One electron on the bare nuclei of C₄H₆O₂ (SMILES O=C(O)C1CC1)

The 12 nuclei of C₄H₆O₂ are fixed by this idealized Z-matrix, in bohr and degrees:
O1
C2 O1 2.3
O3 C2 2.55 O1 122
C4 C2 2.8 O1 125 O3 180
C5 C4 2.85 C2 120.5 O1 −35
C6 C5 2.85 C4 60 C2 110
H7 O3 1.85 C2 103.5 O1 0
H8 C4 2.05 C2 114 O1 180
H9 C5 2.05 C4 118.5 C6 −107
H10 C5 2.05 C4 118 C6 108
H11 C6 2.05 C4 118 C5 −108
H12 C6 2.05 C4 118.5 C5 107
One nonrelativistic electron in ℝ³ has H = −½Δ − Σ Zᵢ/rᵢ in atomic units. We enclose the deepest levels of this ion, C₄H₆O₂⁴⁵⁺.

Bounds are rounded outwards (lower ones down, upper ones up). Percentages come from the printed numbers.

Near a nucleus Z, the other 11 attract by Φ + U₁ + U₂ + …, where the multipole Uₗ has the angular mean square (Mₗrˡ)²/(2l+1), so M₁ is the field. Its 1s level should be near e = −Z²/2 − Φ. Distances are shown rounded, but all sums use them unrounded.
O1: Φ = 6/2.3 + 8/4.24 + 6/4.53 + 6/5.74 + 6/5.75 + 1/4.20 + 1/6.22 + 1/5.33 + 1/7.67 + 1/7.69 + 1/5.35 ≈ 8.939, so e ≈ −40.939. The fields, 1.1 from C2, 0.44 from O3, 0.29 from C4, 0.18 from C5 and 7 more, combine to M₁ = 2.07; M₂ = 0.597 and M₃ = 0.222.
C2: Φ = 8/2.3 + 8/2.55 + 6/2.8 + 2×6/4.91 + 1/3.48 + 1/4.09 + 2×1/5.29 + 2×1/6.59 ≈ 12.418, so e ≈ −30.418. The fields, 1.5 from O1, 1.2 from O3, 0.77 from C4, 0.25 from C5 and 7 more, combine to M₁ = 0.301; M₂ = 0.804 and M₃ = 0.465.
O3: Φ = 8/4.24 + 6/2.55 + 6/4.46 + 2×6/6.96 + 1/1.85 + 1/4.65 + 1/7.57 + 1/8.28 + 1/8.27 + 1/7.56 ≈ 8.568, so e ≈ −40.568. The fields, 0.92 from C2, 0.44 from O1, 0.30 from C4, 0.29 from H7 and 7 more, combine to M₁ = 1.79; M₂ = 0.470 and M₃ = 0.196.
C4: Φ = 8/4.53 + 6/2.8 + 8/4.46 + 2×6/2.85 + 1/5.98 + 1/2.05 + 2×1/4.23 + 2×1/4.22 ≈ 11.514, so e ≈ −29.514. The fields, 0.77 from C2, 0.74 from C5, 0.74 from C6, 0.40 from O3 and 7 more, combine to M₁ = 1.04; M₂ = 0.470 and M₃ = 0.238.
C5: Φ = 8/5.74 + 6/4.91 + 8/6.96 + 2×6/2.85 + 1/8.27 + 1/4.18 + 2×1/2.05 + 1/4.22 + 1/4.21 ≈ 9.786, so e ≈ −27.786. The fields, 0.74 from C4, 0.74 from C6, 0.25 from C2, 0.24 from O1 and 7 more, combine to M₁ = 1.62; M₂ = 0.343 and M₃ = 0.190.
C6: Φ = 8/5.75 + 6/4.91 + 8/6.96 + 2×6/2.85 + 1/8.26 + 1/4.16 + 1/4.21 + 1/4.22 + 2×1/2.05 ≈ 9.785, so e ≈ −27.785. The fields, 0.74 from C4, 0.74 from C5, 0.25 from C2, 0.24 from O1 and 7 more, combine to M₁ = 1.62; M₂ = 0.343 and M₃ = 0.190.

Cutting space into disjoint balls and their exterior, with Neumann conditions, lowers every level. For a nucleus alone in a ball of radius d, the slopes of hydrogen's regular s and p solutions at Zd give floors, in units of Z²: O (d = 0.7) has its first two levels above −0.503×64 and −0.181×64; C (d = 0.8) has its first two levels above −0.509×36 and −0.193×36; H (d = 0.6) has no level under −2.557. In C2's ball the others attract by at most Σ Z/(distance − 0.8) ≈ 8/1.5 + 8/1.75 + 6/2 + 2×6/4.11 + 1/2.68 + 1/3.29 + 2×1/4.49 + 2×1/5.79, which rounds up to 17.3. The exterior's potential is harmonic, so it is lowest on some ball's surface. For each ball, here are that attraction, the floors under its first two levels, and the floor under the potential on its surface.
ball | others | first | second | surface
O1 | 11.2 | −43.4 | −22.8 | −22.7
C2 | 17.3 | −35.7 | −24.3 | −24.8
O3 | 10.7 | −42.9 | −22.3 | −22.2
C4 | 15.4 | −33.8 | −22.4 | −22.9
C5, C6 | 12.9 | −31.3 | −19.9 | −20.4
H7 (the worst H) | 14.1 | −16.7 | – | −15.8
So at most 6 levels lie under ρ = −24.8, set by C2's surface, and the ground energy is at least −43.4, against −1058 for the united atom.

With that count, Temple's lower bound lies about σ²/(−24.8 − e) under the energy of a trial function with variance σ². A plain 1s has σ² ≈ M₁²/Z² + 9M₂²/2Z⁴ + 45M₃²/Z⁶. The factor 1 + Σ Uₗ(1/(lZ²) + r/((l+1)Z)), over l ≤ L, cancels those multipoles and gains about 9M₁²/4Z⁴ + 15M₂²/2Z⁶ + 525M₃²/8Z⁸.
O1: σ² ≈ 2.07²/64 + 0.597²/910 + 0.222²/5825 ≈ 0.067, and with every remainder bounded it is at most 0.068, costing 0.068/16.1 = 0.0042. Polarizing gains 0.0024 + 1.0×10⁻⁵ + 1.9×10⁻⁷, and leaves σ² ≤ 0.00061, 5.8×10⁻⁵, 4.5×10⁻⁵ for L = 1, 2, 3.
C2: σ² ≈ 0.301²/36 + 0.804²/288 + 0.465²/1037 ≈ 0.0050, and with every remainder bounded it is at most 0.0052, costing 0.0052/5.62 = 0.00093. Polarizing gains 0.00016 + 0.00010 + 8.4×10⁻⁶, and leaves σ² ≤ 0.0027, 0.00029, 3.2×10⁻⁵ for L = 1, 2, 3.
O3: σ² ≈ 1.79²/64 + 0.470²/910 + 0.196²/5825 ≈ 0.050, and with every remainder bounded it is at most 0.051, costing 0.051/15.8 = 0.0032. Polarizing gains 0.0018 + 6.3×10⁻⁶ + 1.5×10⁻⁷, and leaves σ² ≤ 0.00037, 3.5×10⁻⁵, 2.6×10⁻⁵ for L = 1, 2, 3.
C4: σ² ≈ 1.04²/36 + 0.470²/288 + 0.238²/1037 ≈ 0.031, and with every remainder bounded it is at most 0.032, costing 0.032/4.71 = 0.0068. Polarizing gains 0.0019 + 3.6×10⁻⁵ + 2.2×10⁻⁶, and leaves σ² ≤ 0.00087, 0.00011, 3.7×10⁻⁵ for L = 1, 2, 3.
C5: σ² ≈ 1.62²/36 + 0.343²/288 + 0.190²/1037 ≈ 0.073, and with every remainder bounded it is at most 0.074, costing 0.074/2.99 = 0.025. Polarizing gains 0.0046 + 1.9×10⁻⁵ + 1.4×10⁻⁶, and leaves σ² ≤ 0.00098, 0.00024, 0.00019 for L = 1, 2, 3.
C6: σ² ≈ 1.62²/36 + 0.343²/288 + 0.190²/1037 ≈ 0.073, and with every remainder bounded it is at most 0.074, costing 0.074/2.99 = 0.025. Polarizing gains 0.0046 + 1.9×10⁻⁵ + 1.4×10⁻⁶, and leaves σ² ≤ 0.00098, 0.00024, 0.00019 for L = 1, 2, 3.

Lehmann's method treats the 6 functions together: if (H−λ)(H−ρ) is negative on the span of m of them, m levels lie between λ and ρ. Terms between sites are bounded by Cauchy–Schwarz. This and Ritz's upper bounds take 0.9 s of interval arithmetic. The table has each level's enclosure without polarization, its widths before rounding as L grows, and the best enclosure.
level | near | L=0 | widths at L=1, 2, 3 | best | width/Φ
1 | O1 | [−40.9436, −40.9393] | 4×10⁻⁵, 3×10⁻⁶, 2×10⁻⁶ | [−40.941756, −40.941752] | 4×10⁻⁵%
2 | O3 | [−40.5716, −40.5683] | 2×10⁻⁵, 2×10⁻⁶, 1×10⁻⁶ | [−40.570088, −40.570085] | 4×10⁻⁵%
3 | C2 | [−30.41865, −30.41771] | 0.0005, 5×10⁻⁵, 8×10⁻⁶ | [−30.417998, −30.417989] | 7×10⁻⁵%
4 | C4 | [−29.5202, −29.5135] | 0.0002, 2×10⁻⁵, 8×10⁻⁶ | [−29.515440, −29.515431] | 8×10⁻⁵%
5 | C5 | [−27.812, −27.786] | 0.0005, 0.0003, 0.0003 | [−27.7911, −27.7908] | 0.003%
6 | C6 | [−27.810, −27.784] | 0.0005, 0.0002, 0.0003 | [−27.7894, −27.7891] | 0.003%

Only the rounding of the Z-matrix makes Φ differ within {C5, C6}, which symmetry would make equivalent. The O levels spread over at least 0.371, from O1 up to O3. The C levels spread over at least 2.62, from C2 up to C6. To more digits C5's e is in [−27.7862496, −27.7862495], so level 5 lies between 0.00455 and 0.00486 below it. The balls' −43.4 was 6.0% too low.